An organic radical with 21 nuclei, in a field

An electron spin 1/2 has H = 80 Sᶻ + Σ A S·I (model values, MHz) with 9 × ²H (I = 1, A = 12), 9 × ²H (I = 1, A = 3), 2 × ¹⁹F (I = 1/2, A = 2) and 1 × ³¹P (I = 1/2, A = −30). Bound the lowest energy E at M = Sᶻ + Σ Iᶻ = −12, 0 and 10.

Bounds are rounded outwards (lower ones down, upper ones up), and the pieces' minima and the coefficients in Hψ/ψ are rounded down. Gains and percentages come from the printed bounds.

A star of bonds has no sign problem, so by Perron–Frobenius each group's total spin K is maximal in the lowest state, K = (9, 9, 1, 1/2). Give each a piece A S·K + βSᶻ − μm, with m = Sᶻ + Kᶻ. These sum to H − μM if Σβ = 80 + 3μ, and then E ≥ μM + the sum of their minima. Their lower Breit–Rabi levels are −A/4 − μm − ½√(A²(K+½)² + 2Aβm + β²), or AK/2 ± β/2 − μm in the stretched states m = ±(K+½). With μ = 0, β = (58, 14, 8, 0) gives E ≥ −86.953 − 21.500 − 5.217 − 7.500 = −121.17 at every M.

Barta's bound is E ≥ min Hψ/ψ for any ψ > 0, with the off-diagonal elements made negative. View a group as 2K qubits with n up, and take ψ = Π zⁿ. To the diagonal energy, flip-flops add −Σ|A|z(2K − n)/2 with the electron up, and −Σ|A|n/(2z) with it down.

M = −12. The basis state Sᶻ = 1/2, Kᶻ = (−9, −5, 1, 1/2) gives E ≤ (80 − 12×9 − 3×5 + 2×1 − 30×1/2)/2 = −28. With μ = −2.7 the minima are:
  A = 12, β = 49, at m = −7/2: −3 − 9.45 − ½√(114² − 4116 + 49²) ≥ −65.557
  A = 3, β = 27.9, at m = −17/2: −0.75 − 22.95 − ½√(28.5² − 1422.9 + 27.9²) ≥ −30.177
  A = 2, β = 0, at m = −1/2: −0.5 − 1.35 − ½√(3² + 0²) ≥ −3.350
  A = −30, β = −5, at m = 0: 7.5 − ½√(30² + 5²) ≥ −7.707
So E ≥ −65.557 − 30.177 − 3.350 − 7.707 + 32.4 = −74.391. With z = (0.65, 0.11, 0.66, 1), Hψ/ψ is at least:
  electron up, Σn = 7: −110.49 + 9.9n₁ + 1.665n₂ + 1.66n₃, least at (0, 4, 2, 1): −100.51
  electron down, Σn = 8: 21 − 15.231n₁ − 15.137n₂ − 2.516n₃, least at (8, 0, 0, 0): −100.848
So E ≥ −100.848 by Barta. Diagonalizing 84 states certifies [−71.619, −71.618], with ⟨Kᶻ⟩ ≈ (−2.71, −8.06, −0.95, −0.18).

M = 0. The basis state Sᶻ = −1/2, Kᶻ = (9, −7, −1, −1/2) gives E ≤ −(80 + 12×9 − 3×7 − 2×1 + 30×1/2)/2 = −90. With μ = −1.6 the minima are:
  A = 12, β = 36.5, at m = 11/2: −3 + 8.8 − ½√(114² + 4818 + 36.5²) ≥ −63.385
  A = 3, β = 38, at m = −9/2: −0.75 − 7.2 − ½√(28.5² − 1026 + 38²) ≥ −25.488
  A = 2, β = 3.7, at m = −1/2: −0.5 − 0.8 − ½√(3² − 7.4 + 3.7²) ≥ −3.256
  A = −30, β = −3, at m = −1 (stretched): −7.5 + 1.5 − 1.6 ≥ −7.600
So E ≥ −63.385 − 25.488 − 3.256 − 7.600 = −99.729. With z = (1.4, 1.4, 1, 1), Hψ/ψ is at least:
  electron up, Σn = 19: −227 + 14.4n₁ + 3.6n₂ + 2n₃, least at (0, 16, 2, 1): −165.4
  electron down, Σn = 20: 21 − 10.286n₁ − 2.572n₂ − 2n₃, least at (18, 2, 0, 0): −169.292
So E ≥ −169.292 by Barta. Diagonalizing 218 states certifies [−98.000, −97.999], with ⟨Kᶻ⟩ ≈ (5.86, −4.27, −0.82, −0.40).

M = 10. The basis state Sᶻ = −1/2, Kᶻ = (9, 3, −1, −1/2) gives E ≤ −(80 + 12×9 + 3×3 − 2×1 + 30×1/2)/2 = −105. With μ = −1.2 the minima are:
  A = 12, β = 27.4, at m = 15/2: −3 + 9 − ½√(114² + 4932 + 27.4²) ≥ −62.336
  A = 3, β = 45, at m = 3/2: −0.75 + 1.8 − ½√(28.5² + 405 + 45²) ≥ −27.421
  A = 2, β = 6, at m = −1/2: −0.5 − 0.6 − ½√(3² − 12 + 6²) ≥ −3.973
  A = −30, β = −2, at m = −1 (stretched): −7.5 + 1 − 1.2 ≥ −7.700
So E ≥ −62.336 − 27.421 − 3.973 − 7.700 − 12 = −113.43. With z = (3, 15, 1.7, 1), Hψ/ψ is at least:
  electron up, Σn = 29: −768.4 + 24n₁ + 24n₂ + 2.7n₃, least at (18, 8, 2, 1): −139
  electron down, Σn = 30: 21 − 8n₁ − 1.6n₂ − 1.589n₃, least at (18, 12, 0, 0): −142.2
So E ≥ −142.2 by Barta. Diagonalizing 108 states certifies [−111.125, −111.124], with ⟨Kᶻ⟩ ≈ (8.01, 3.44, −0.55, −0.46).

Each bound's distance from the upper end of E's enclosure, relative to that end's gain below the basis state. The last two bounds optimize a log ψ that is quadratic in the n's:
M | gain | pieces | Barta | quadratic, lower | quadratic, upper
−12 | 43.618 | 6.4% | 67% | −71.91 (0.67%) | −71.618 (<0.01%)
0 | 7.999 | 22% | 891% | −102.42 (55%) | −97.946 (0.66%)
10 | 6.124 | 38% | 507% | −114.84 (61%) | −111.043 (1.3%)